Charge transfer with three strictly correlated electrons on 10 sites of a kagome lattice

A finite lattice model has three electrons, at most one per site. Along two unit vectors at 60°, the sites are A (4,0), B (4,1), C (1,2), D (2,2), E (3,2), F (4,2), G (2,3), H (0,4), J (1,4), K (2,4):

      A
       B
  C D E F
     G
  H J K

The Coulomb pair energy 120/r is rounded to w = 120, 69, 60, 45, 40, 35, 33, 30 at squared distances r² = 1, 3, 4, 7, 9, 12, 13, 16. For 0 ≤ x ≤ 0.6 the mean occupations are ρ = A 0.3, B 0.2, C 0.8 − x, D 0.4, E 0.2, F 0.1, G 0.1 + x, H 0.6 − x, J 0.3, K x. A plan is a mixture of configurations (lists of occupied sites) with these means, and V(x) is the least mean repulsion of any plan.

The pair energies are
    B  C   D   E   F   G  H   J   K
A 120 45  60  69  60  45 30  33  35
B     45  69 120 120  60 33  40  45
C        120  60  40  69 69  60  45
D            120  60 120 60  69  60
E                120 120 45  60  69
F                     69 35  45  60
G                        69 120 120
H                           120  60
J                               120

Lower bounds. For a potential u on the sites, let c be the least of repulsion minus summed u over the 120 configurations. Averaging over a plan gives V(x) ≥ c + Σ u_i ρ_i(x), a line of slope u_G + u_K − u_C − u_H. Each u below is optimal at the stated x, and a configuration that attains c is in brackets.
1. At x = 0, u = (0, 7, 99, 111, 36, 5, 69, 48, 48, 24) has c = 159 − 168 = −9 (ACG) and Σuρ = 182.8 − 54x, so V ≥ 173.8 − 54x.
2. At x = 0.6, u = (0, 22, 27, 100, 95, 24, 148, 14, 73, 75) has c = 225 − 248 = −23 (ADG) and Σuρ = 132.5 + 182x, so V ≥ 109.5 + 182x.
3. Lines 1 and 2 cross at x ≈ 0.27, where u = (0, 15, 40, 75, 53, 12, 76, 25, 44, 37) has c = 159 − 116 = 43 (ACG) and Σuρ = 112.6 + 48x, so V ≥ 155.6 + 48x.
4. Lines 1 and 3 cross at x ≈ 0.18, where u = (0, 12, 93, 116, 47, 5, 80, 48, 54, 30) has c = 159 − 173 = −14 (ACG) and Σuρ = 186.1 − 31x, so V ≥ 172.1 − 31x.
5. Lines 2 and 3 cross at x ≈ 0.34, where u = (0, 15, 40, 105, 84, 13, 142, 25, 79, 73) has c = 159 − 182 = −23 (ACG) and Σuρ = 148 + 150x, so V ≥ 125 + 150x.
6. Lines 1 and 4 cross at x ≈ 0.07, where u = (0, 7, 93, 111, 42, 5, 75, 48, 54, 30) has c = 159 − 168 = −9 (ACG) and Σuρ = 181.6 − 36x, so V ≥ 172.6 − 36x.
7. Lines 3 and 4 cross at x ≈ 0.21, where u = (0, 15, 43, 75, 50, 8, 72, 28, 43, 33) has c = 159 − 115 = 44 (ACG) and Σuρ = 115.1 + 34x, so V ≥ 159.1 + 34x.
8. Lines 2 and 5 cross at x ≈ 0.48, where u = (0, 18, 37, 105, 87, 16, 145, 25, 79, 76) has c = 155 − 181 = −26 (ADK) and Σuρ = 147.4 + 159x, so V ≥ 121.4 + 159x.
9. Lines 2 and 8 cross at x ≈ 0.52, where u = (0, 19, 30, 100, 89, 21, 145, 18, 73, 75) has c = 225 − 245 = −20 (ADG) and Σuρ = 134.9 + 172x, so V ≥ 114.9 + 172x.
10. Lines 2 and 9 cross at x = 0.54, where u = (0, 21, 28, 100, 93, 23, 147, 16, 73, 75) has c = 225 − 247 = −22 (ADG) and Σuρ = 133.7 + 178x, so V ≥ 111.7 + 178x.

Upper bounds. At both ends, and wherever the highest line changes, a plan attains it:
x = 0: 0.2 BCJ + 0.2 CDH + 0.2 CEH + 0.1 ACG + 0.1 ACJ + 0.1 ADH + 0.1 DFH costs 0.2·145 + 0.2·249 + 0.2·174 + 0.1·159 + 0.1·138 + 0.1·150 + 0.1·155 = 173.8.
Lines 1 and 6, x = 1.2/18 = 1/15: 0.2 BCJ + 0.2 CEH + 1/6 ADH + 0.1 ACG + 0.1 DFH + 1/15 CDJ + 1/15 CDK + 1/15 CGH + 1/30 ACJ costs 0.2·145 + 0.2·174 + (1/6)·150 + 0.1·159 + 0.1·155 + (1/15)·249 + (1/15)·225 + (1/15)·207 + (1/30)·138 = 170.2.
Lines 6 and 4, x = 0.5/5 = 0.1: 0.2 ADH + 0.2 BCJ + 0.1 ACG + 0.1 CDK + 0.1 CEH + 0.1 CEJ + 0.1 CGH + 0.1 DFH costs 0.2·150 + 0.2·145 + 0.1·159 + 0.1·225 + 0.1·174 + 0.1·180 + 0.1·207 + 0.1·155 = 169.
Lines 4 and 7, x = 13/65 = 0.2: 0.3 ACG + 0.2 CEJ + 0.2 DHK + 0.1 BCJ + 0.1 BDH + 0.1 DFH costs 0.3·159 + 0.2·180 + 0.2·180 + 0.1·145 + 0.1·162 + 0.1·155 = 165.9.
Lines 7 and 3, x = 3.5/14 = 0.25: 0.2 CEJ + 0.2 DHK + 0.15 ACG + 0.15 BCG + 0.1 ADJ + 0.1 DFH + 0.05 AGH + 0.05 BCK costs 0.2·180 + 0.2·180 + 0.15·159 + 0.15·174 + 0.1·162 + 0.1·155 + 0.05·144 + 0.05·135 = 167.6.
Lines 3 and 5, x = 30.6/102 = 0.3: 0.2 BCG + 0.2 CEJ + 0.2 DHK + 0.1 ACG + 0.1 ADK + 0.1 AGH + 0.1 DFJ costs 0.2·174 + 0.2·180 + 0.2·180 + 0.1·159 + 0.1·155 + 0.1·144 + 0.1·174 = 170.
Lines 5 and 8, x = 3.6/9 = 0.4: 0.2 AGJ + 0.2 BCG + 0.2 CEK + 0.1 ADK + 0.1 DFJ + 0.1 DGH + 0.1 DHK costs 0.2·198 + 0.2·174 + 0.2·174 + 0.1·155 + 0.1·174 + 0.1·249 + 0.1·180 = 185.
Lines 8 and 9, x = 6.5/13 = 0.5: 0.2 AGJ + 0.2 CEK + 0.2 DGK + 0.1 ADK + 0.1 BCG + 0.1 BGH + 0.1 DFJ costs 0.2·198 + 0.2·174 + 0.2·300 + 0.1·155 + 0.1·174 + 0.1·162 + 0.1·174 = 200.9.
Lines 9 and 10, x = 3.2/6 = 8/15: 0.2 AGJ + 0.2 CEK + 0.2 DGK + 0.1 DFJ + 1/15 AGK + 1/15 BCG + 1/15 BDK + 1/15 BGH + 1/30 ADG costs 0.2·198 + 0.2·174 + 0.2·300 + 0.1·174 + (1/15)·200 + (1/15)·174 + (1/15)·174 + (1/15)·162 + (1/30)·225 = 6199/30.
Lines 10 and 2, x = 2.2/4 = 0.55: 0.2 AGJ + 0.2 DGK + 0.15 CEK + 0.1 AGK + 0.1 BCG + 0.1 BDK + 0.1 DFJ + 0.05 EGH costs 0.2·198 + 0.2·300 + 0.15·174 + 0.1·200 + 0.1·174 + 0.1·174 + 0.1·174 + 0.05·234 = 209.6.
x = 0.6: 0.2 AGK + 0.2 BGJ + 0.2 CEK + 0.2 DGK + 0.1 ADG + 0.1 DFJ costs 0.2·200 + 0.2·220 + 0.2·174 + 0.2·300 + 0.1·225 + 0.1·174 = 218.7.
Mixing neighbouring plans attains it in between, so V is exact throughout. Its greatest sag below its end-to-end chord is 26.25, and relative to that the largest gap was 37% with 2 lines, 17% with 3 or 4, 2.9% with 5 to 7, 0.86% with 8 and 0.15% with 9.

At a kink two potentials are optimal, so their difference stops a combination of counts n from fluctuating:
x | slope | in every optimal plan
1/15 | −54 → −36 | n(EGJK) − n(C) = 0
0.1 | −36 → −31 | n(BDEG) = 1
0.2 | −31 → 34 | 53n(C) + 44n(D) + 23n(H) + 14n(J) + 11n(G) + 3n(A) = 67, and also n(CD) = 1
0.25 | 34 → 48 | 4n(FGK) + 3n(E) + n(J) − 3n(CH) = 1, and also n(FGJK) = 1
0.3 | 48 → 150 | 66n(G) + 36n(K) + 35n(J) + 31n(E) + 30n(D) + n(F) = 66, and also n(DEG) = 1
0.4 | 150 → 159 | 2n(C) + n(ADHJ) = 2
0.5 | 159 → 172 | 12n(F) + 9n(E) + 8n(B) + 7n(AG) + 6n(K) + 2n(D) + n(J) = 15, and also n(BJK) = 1
8/15 | 172 → 178 | 2n(E) + n(BFG) − n(CH) = 1
0.55 | 178 → 182 | 2n(E) + n(BFG) − n(C) − 2n(H) = 1
For any bias b between 48 and 150, V(x) − bx is least at x = 0.3.